The hyperfine ground state of a copper complex with 17 nuclei

A spin 1/2, S₁, has H = Σ A S₁·I (model values, MHz) with 1 × ⁶³Cu (I = 3/2, A = 60), 2 × ¹H (I = 1/2, A = 20), 2 × ³⁵Cl (I = 3/2, A = 10), 4 × ³⁵Cl (I = 3/2, A = 8), 4 × ³¹P (I = 1/2, A = 6) and 4 × ³¹P (I = 1/2, A = −2). Bound the lowest energy E₀.

Bounds are rounded outwards (lower ones down, upper ones up), term by term in the sums for δ and for the coupled state. Errors come from the printed bounds.

E₀ is at least the sum of the minima of H's parts, and for spins a ≤ b a dot product lies between −a(b+1) and ab. Nucleus by nucleus, E₀ ≥ −60×(1/2)×(3/2 + 1) − 2×20×(1/2)×(1/2 + 1) − 2×10×(1/2)×(3/2 + 1) − 4×8×(1/2)×(3/2 + 1) − 4×6×(1/2)×(1/2 + 1) − 4×2×(1/2)×(1/2) = −190.

Call the groups' total spins S₂ to S₇. A star of bonds has no sign problem, so by Perron–Frobenius the ground state has each at its largest size, K = 3/2 for S₂, 2×1/2 = 1 for S₃, 2×3/2 = 3 for S₄, 4×3/2 = 6 for S₅, 4×1/2 = 2 for S₆ and 4×1/2 = 2 for S₇. Lieb–Mattis gives its total spin, S = |3/2 + 1 + 3 + 6 + 2 − 2 − 1/2| = 11. The collinear state gives E₀ ≤ −(1/2)×(60×3/2 + 20×1 + 10×3 + 8×6 + 6×2 + 2×2) = −102, and group by group E₀ ≥ −60×(1/2)×(3/2 + 1) − 20×(1/2)×(1 + 1) − 10×(1/2)×(3 + 1) − 8×(1/2)×(6 + 1) − 6×(1/2)×(2 + 1) − 2×(1/2)×2 = −154.

Slice the couplings into nested layers, each with one coupling to a sum of spins S(…):
  40 S₁·S₂ ≥ −40×(1/2)×(3/2 + 1) = −50
  10 S₁·S(2,3) ≥ −10×(1/2)×(5/2 + 1) = −17.5
  2 S₁·S(2,3,4) ≥ −2×(1/2)×(11/2 + 1) = −6.5
  2 S₁·S(2,3,4,5) ≥ −2×(1/2)×(23/2 + 1) = −12.5
  6 S₁·S(2…6) ≥ −6×(1/2)×(27/2 + 1) = −43.5
  −2 S₁·S₇ ≥ −2×(1/2)×2 = −2
So E₀ ≥ −132.

The negative couplings give at least −2, and the positive ones can be treated better. For spin 1/2 and A > 0 the ground state has every group up and the central spin down, mixed with single flip-flops. Its energy is −ΣAK/2 − δ, where the secular equation reads δ = Σ A²K/(2ΣAK + 2δ − A). Here 2ΣAK = 400 and A²K = 60²×3/2 = 5400, 20²×1 = 400, 10²×3 = 300, 8²×6 = 384, 6²×2 = 72. The right side falls with δ, so upper and lower bounds alternate, starting from half the largest A:
  δ ≤ 30 gives δ ≥ 5400/400 + 400/440 + 300/450 + 384/452 + 72/454 ≥ 13.5 + 0.9 + 0.66 + 0.84 + 0.15 = 16.05
  δ ≥ 16.05 gives δ ≤ 5400/372.1 + 400/412.1 + 300/422.1 + 384/424.1 + 72/426.1 ≤ 14.52 + 0.98 + 0.72 + 0.91 + 0.17 = 17.3
  δ ≤ 17.3 gives δ ≥ 5400/374.6 + 400/414.6 + 300/424.6 + 384/426.6 + 72/428.6 ≥ 14.415 + 0.964 + 0.706 + 0.9 + 0.167 = 17.152
  δ ≥ 17.152 gives δ ≤ 5400/374.304 + 400/414.304 + 300/424.304 + 384/426.304 + 72/428.304 ≤ 14.427 + 0.966 + 0.708 + 0.901 + 0.169 = 17.171
So E₀ ≥ −2 − (400/4 + 17.171) = −119.171.

From above, couple spins of sizes a and b to c (a ⊗ b → c), step by step. In a coupled state Sᵢ acts as gᵢS(X) (projection theorem), with g = 1 at first. Joining X to Y adds the energy G times the product S(X)·S(Y), where G = Σ A gᵢgⱼ over the bonds between them:
  Align S(3,4,5) to 10: g = 1/10 for spin 1, 3/10 for spin 3 and 3/5 for spin 6.
  S(3,4,5) with S₇, 10 ⊗ 2 → 8: product (72 − 110 − 6)/2 = −22, G = 0, energy 0; g scales by (110 − 22)/72 = 11/9 and −2/9.
  S₂ with S(3,4,5,7), 3/2 ⊗ 8 → 19/2: product (99.75 − 3.75 − 72)/2 = 12, G = 0, energy 0; g scales by (3.75 + 12)/99.75 = 3/19 and 16/19.
  S₁ with S(2,3,4,5,7), 1/2 ⊗ 19/2 → 9: product (90 − 0.75 − 99.75)/2 = −5.25, G = 60×(3/19) + 20×(88/855) + 10×(88/285) + 8×(176/285) − 2×(−32/171) = 17044/855, energy < −104.65; g scales by (0.75 − 5.25)/90 = −1/20 and 21/20.
  S(1…5,7) with S₆, 9 ⊗ 2 → 11: product (132 − 90 − 6)/2 = 18, G = 6×(−1/20) = −0.3, energy −5.4.
So E₀ ≤ −104.65 − 5.4 = −110.05, with S = 11.

Diagonalizing 342 states certifies −118.98 ≤ E₀ ≤ −118.97 MHz. Measured from the upper end, and relative to the 16.97 that it gains below the collinear state, the errors are 419% for nuclei, 206% for groups, 77% for layers, 1.2% for δ and 53% for the coupled state. At total Sᶻ = 11, ⟨Sᶻ⟩ ≈ −0.413 for S₁, 1.407 for S₂, 0.980 for S₃, 2.957 for S₄, 5.923 for S₅, 1.978 for S₆ and −1.833 for S₇, which add up to it apart from rounding.